The saturation field of the spin-½ XX J₁–J₂ chain

Each site n ∈ ℤ has a spin Sₙ of length ½ (ħ = 1), and

H = H₀ − h Sᶻ_total, with H₀ = Σₙ [−(SˣₙSˣₙ₊₁ + SʸₙSʸₙ₊₁) + 0.5 (SˣₙSˣₙ₊₂ + SʸₙSʸₙ₊₂)].

Bracket h_sat, the least h at which the polarized state is a ground state.

Upper bounds are rounded up, after adding a tiny safety margin.

The polarized state has ⟨H₀⟩ = 0 per site. A magnon (one spin lowered by a step) of momentum k costs h + T(k), with T(k) = −cos k + 0.5 cos 2k.

With u = cos k, h + T = h + u² − u − 0.5. This is h − 0.5 at k = 0 and h + 1.5 at k = π. Over all k, the largest root in h occurs at cos k = 1/2. Below it a magnon lowers the energy, so h_sat ≥ h₁ = 0.75, where h + T = (u − 0.5)².

For each spin let ν = ½ − Sᶻ and β = S⁺. Then, summing the quadratic form over sites, H = const + β†(h + T)β. At h = 0.75, with |A|² = A†A, β†(h + T)β = Σₙ [(1/4) |S⁺ₙ − S⁺ₙ₊₁ + S⁺ₙ₊₂|²]. Every part is nonnegative at h₁, so h_sat = h₁ exactly.

For comparison, H is the sum of the translates of

K = −(1/2) (Sˣ₁Sˣ₂ + Sʸ₁Sʸ₂ + Sˣ₂Sˣ₃ + Sʸ₂Sʸ₃) + (1/2) (Sˣ₁Sˣ₃ + Sʸ₁Sʸ₃) − h[(1/3) (Sᶻ₁ + Sᶻ₂ + Sᶻ₃)],

whose polarized state lies below all its states with 1, 2 and 3 magnons beyond h ≈ 0.75000, 0.375 and 0.000, so h_sat ≤ 0.75001.

With coupling g on SˣₙSˣₙ₊₂ + SʸₙSʸₙ₊₂, the cluster S₁…S₅ confirms each h₁ as h_sat to 0.00001:

g | h₁ | reached at
−0.5 | 1.5 | k = 0
0.25 | 0.75 | k = 0
0.75 | 11/12 | cos k = 1/3
1 | 1.125 | cos k = 1/4
1.5 | 19/12 | cos k = 1/6
2 | 2.0625 | cos k = 1/8